Exactly solvable pieces for the spin-2 Heisenberg model on a bond-depleted checkerboard lattice, J = (1, 3/4, 2/3)

Spins 2 sit on an infinite checkerboard lattice with 1/6 of its bonds removed. Its 2D cell has four sites (A1 to A4), and A2(0,1) is A2 shifted by (0,1) cells. Each cell's ten bonds form three symmetry classes:
class 1, J₁ = 1: A1–A2(0,1), A1–A3(1,0), A2–A4(1,0), A3–A4(0,1) (making squares)
class 2, J₂ = 3/4: A1–A2, A1–A3, A2–A4, A3–A4 (making squares)
class 3, J₃ = 2/3: A1–A4, A2–A3 (making dimers)
H = Σ J Sᵢ·Sⱼ counts each bond once, with ħ = 1. Bound the ground-state energy per site, e.

Decimal bounds are rounded outwards (lower ones down, upper ones up). Gaps and percentages come from the printed numbers.

Let cₖ be the mean of ⟨S·S⟩ over class k. The classes have 1, 1 and 1/2 bonds per site, so e = c₁ + (3/4)c₂ + (1/3)c₃. An operator inequality on a small piece, averaged over its symmetry copies, constrains c₁, c₂ and c₃ in any state. Minimizing e under such constraints gives a lower bound. A piece's sites are numbered as listed, and a sum of spins shares its letter with its quantum number.

Single bonds allow −6 ≤ c₁, c₂, c₃ ≤ 4, so e ≥ −25/2, with the optimum c = (−6, −6, −6).

Stars.
(a) On the four-arm star {A1, A2, A3, A2(0,1), A3(1,0)}, K = S₂+S₃+S₄+S₅ and T = S₁+K give S₁·K = (1/2)T(T+1) − (1/2)K(K+1) − 3, with minimum −18 at (K, T) = (8, 6) (next −16 at (7, 5), then −14 at (6, 4)). Its bonds 1–4, 1–5 (class 1) and 1–2, 1–3 (class 2) give 2c₁ + 2c₂ ≥ −18, which the last optimum's −24 violates.
(b) The four-arm star {A1, A2, A4, A2(0,1), A3(1,0)} has the levels of (a). Its bonds 1–4, 1–5 (class 1), 1–2 (class 2) and 1–3 (class 3) give 2c₁ + c₂ + c₃ ≥ −18, which the last optimum's −24 violates.
(c) On the five-arm star {A1, A2, A3, A4, A2(0,1), A3(1,0)}, K = S₂+…+S₆ and T = S₁+K give S₁·K = (1/2)T(T+1) − (1/2)K(K+1) − 3, with minimum −22 at (K, T) = (10, 8) (next −20 at (9, 7), then −18 at (8, 6)). Its bonds 1–5, 1–6 (class 1), 1–2, 1–3 (class 2) and 1–4 (class 3) give 2c₁ + 2c₂ + c₃ ≥ −22, which the last optimum's −30 violates.
By (a), (b) and (c), e = (1/6)(2c₁ + 2c₂) + (1/4)(2c₁ + c₂ + c₃) + (1/12)(2c₁ + 2c₂ + c₃) ≥ −3 − 9/2 − 11/6 = −28/3, now at c = (−5, −4, −4).

Simplices.
(d) On the tetrahedron {A1, A2, A3, A4}, T = S₁+S₂+S₃+S₄ gives S₁·S₂ + S₁·S₃ + S₁·S₄ + S₂·S₃ + S₂·S₄ + S₃·S₄ = (1/2)T(T+1) − 12, with minimum −12 at T = 0 (next −11 at 1, then −9 at 2). Its bonds 1–2, 1–3, 2–4, 3–4 (class 2) and 1–4, 2–3 (class 3) give 4c₂ + 2c₃ ≥ −12, which the last optimum's −24 violates.
The new optimum also rests on a piece of an earlier kind.
(e) On the two-arm star {A1, A2(0,1), A3(1,0)}, K = S₂+S₃ and T = S₁+K give S₁·K = (1/2)T(T+1) − (1/2)K(K+1) − 3, with minimum −10 at (K, T) = (4, 2) (next −8 at (3, 1), then −7 at (4, 3)). Its two bonds of class 1 give 2c₁ ≥ −10, which the last optimum's −10 just meets.
By (e), (a) and (d), e = (11/24)(2c₁) + (1/24)(2c₁ + 2c₂) + (1/6)(4c₂ + 2c₃) ≥ −55/12 − 3/4 − 2 = −22/3, now at c = (−5, −4, 2).

Complete multipartite pieces gain nothing, as c = (−5, −4, 2) still satisfies all 4 inequalities kept for these pieces, which aren't listed here.

Pieces with weighted inner bonds.
(f) On the 5-site piece {A1, A2(0,1), A3(1,0), A2, A3}, K = S₄+S₅, L = S₂+S₃+K and T = S₁+L give 2S₁·L + S₄·S₅ = T(T+1) − L(L+1) + (1/2)K(K+1) − 12, with minimum −32 at (K, L, T) = (3, 7, 5) and (4, 8, 6) (next −31 at (2, 6, 4)). Its bonds 1–2, 1–3 (class 1), 1–4, 1–5 (class 2) and 4–5 (class 3), counted with their weights, give 4c₁ + 4c₂ + c₃ ≥ −32, which the last optimum's −34 violates.
(g) On the 6-site piece {A1, A2(0,1), A3(1,0), A2, A3, A4}, K = S₄+S₅+S₆, L = S₂+S₃+K and T = S₁+L give 3S₁·L + 2(S₄·S₅ + S₄·S₆ + S₅·S₆) = (3/2)T(T+1) − (3/2)L(L+1) + K(K+1) − 27, with minimum −54 at (K, L, T) = (2, 6, 4) and (3, 7, 5) (next −52 at (1, 5, 3) and (4, 8, 6)). Its bonds 1–2, 1–3 (class 1), 1–4, 1–5, 4–6, 5–6 (class 2) and 1–6, 4–5 (class 3), counted with their weights, give 6c₁ + 10c₂ + 5c₃ ≥ −54, which the last optimum's −60 violates.
By (e), (f) and (g), e = (29/120)(2c₁) + (1/24)(4c₁ + 4c₂ + c₃) + (7/120)(6c₁ + 10c₂ + 5c₃) ≥ −29/12 − 4/3 − 63/20 = −69/10, now at c = (−5, −18/5, 12/5).

Trial states give upper bounds.
Put A2 and A3 down and A1 and A4 up in every cell. Then 4 of 4, 4 of 4 and 0 of 2 bonds are antiparallel, so c = (−4, −4, 4) and e ≤ −17/3 < −5.6666.
On each antiparallel bond, with i up and j down, now apply exp(−2iθ SˣᵢSʸⱼ), and write s = sin θ, u = cos θ. These gates commute, and a partner of spin S shortens a site's mean spin by u^(2S). Summing 2S over a site's partners gives m = 16. With g = uᵐ⁻¹, a gated bond's ⟨S·S⟩ is multiplied by gᵢgⱼ + s(gᵢ + gⱼ), and any other's by u^(2S) for each partner that its ends don't share:
  c₁ = −4u³⁰ − 8su¹⁵
  c₂ = −4u³⁰ − 8su¹⁵
  c₃ = 4u¹⁶
At s = 0.07, c ≈ (−4.2556, −4.2556, 3.8459) and e ≤ −6.1653.
Or isolate the square {A1, A4(1,1), A2(0,1), A3(1,0)}, repeated in every cell. Rotation-averaged ground states make all other bonds vanish. On {A1, A4(1,1), A2(0,1), A3(1,0)}, K = S₁+S₂, L = S₃+S₄ and T = K+L give K·L = (1/2)T(T+1) − (1/2)L(L+1) − (1/2)K(K+1), with minimum −20 at (K, L, T) = (4, 4, 0). So e ≤ (−20)/4 = −5.

Each row keeps the pieces above it, except in the last column. Gaps run from the exact fractions above to the −6.1653 of the gated state, relative to its magnitude.
pieces added | inequalities kept for these pieces (the strongest for each left side) | e ≥ | gap | e ≥ from these and single bonds
single bonds | 6 | −12.5000 | 103% | −12.5000
stars | 13 | −9.3334 | 51% | −9.3334
simplices | 1 | −7.3334 | 19% | −8.4167
complete multipartite pieces | 4 | −7.3334 | 19% | −10.4167
pieces with weighted inner bonds | 121 | −6.9000 | 12% | −7.3834
The last column also rests on:
  2c₂ + 2c₃ ≥ −20, from equal weights on the square {A1, A2, A3, A4} (opposite corners first)
  2c₁ + 2c₂ ≥ −20, from equal weights on the square {A1, A4(1,0), A2, A3(1,0)} (opposite corners first)
  4c₁ ≥ −20, from equal weights on the square {A1, A4(1,1), A2(0,1), A3(1,0)} (opposite corners first)
  for simplices, e = c₁ + (1/24)(−c₃) + (3/16)(4c₂ + 2c₃) ≥ −6 − 1/6 − 9/4 = −101/12
  for complete multipartite pieces, e = (1/6)(2c₂ + 2c₃) + (5/24)(2c₁ + 2c₂) + (7/48)(4c₁) ≥ −10/3 − 25/6 − 35/12 = −125/12
  for pieces with weighted inner bonds, e = (29/60)c₁ + (1/24)(4c₁ + 4c₂ + c₃) + (7/120)(6c₁ + 10c₂ + 5c₃) ≥ −29/10 − 4/3 − 63/20 = −443/60
Of the inequalities kept in all rows together, 129 aren't printed above, as no bound in the table needs them.

So −6.9000 ≤ e ≤ −6.1653. The gated state leaves slack 1.4888 in (e), 1.8011 in (f) and 5.1399 in (g). Multiplied by 29/120, 1/24 and 7/120, that is 49%, 10% and 41% of the gap of 0.7347. With e ≤ −6.1653, single bonds and the lettered inequalities force −5.000 ≤ c₁ ≤ −3.748; −5.000 ≤ c₂ ≤ 1.113.

Varying J₃ alone also uses:
  2c₁ + c₃ ≥ −14, from equal weights on the three-arm star {A1, A4, A2(0,1), A3(1,0)}
The bound is then a broken line:
J₃ | optimal c | e ≥
0 to 3/8 | (−5, −4, 4) | −8 + 2J₃
3/8 to 3/4 | (−5, −18/5, 12/5) | −77/10 + (6/5)J₃
3/4 to 13/10 | (−5, −2/5, −4) | −53/10 − 2J₃
13/10 to 2 | (−4, 0, −6) | −4 − 3J₃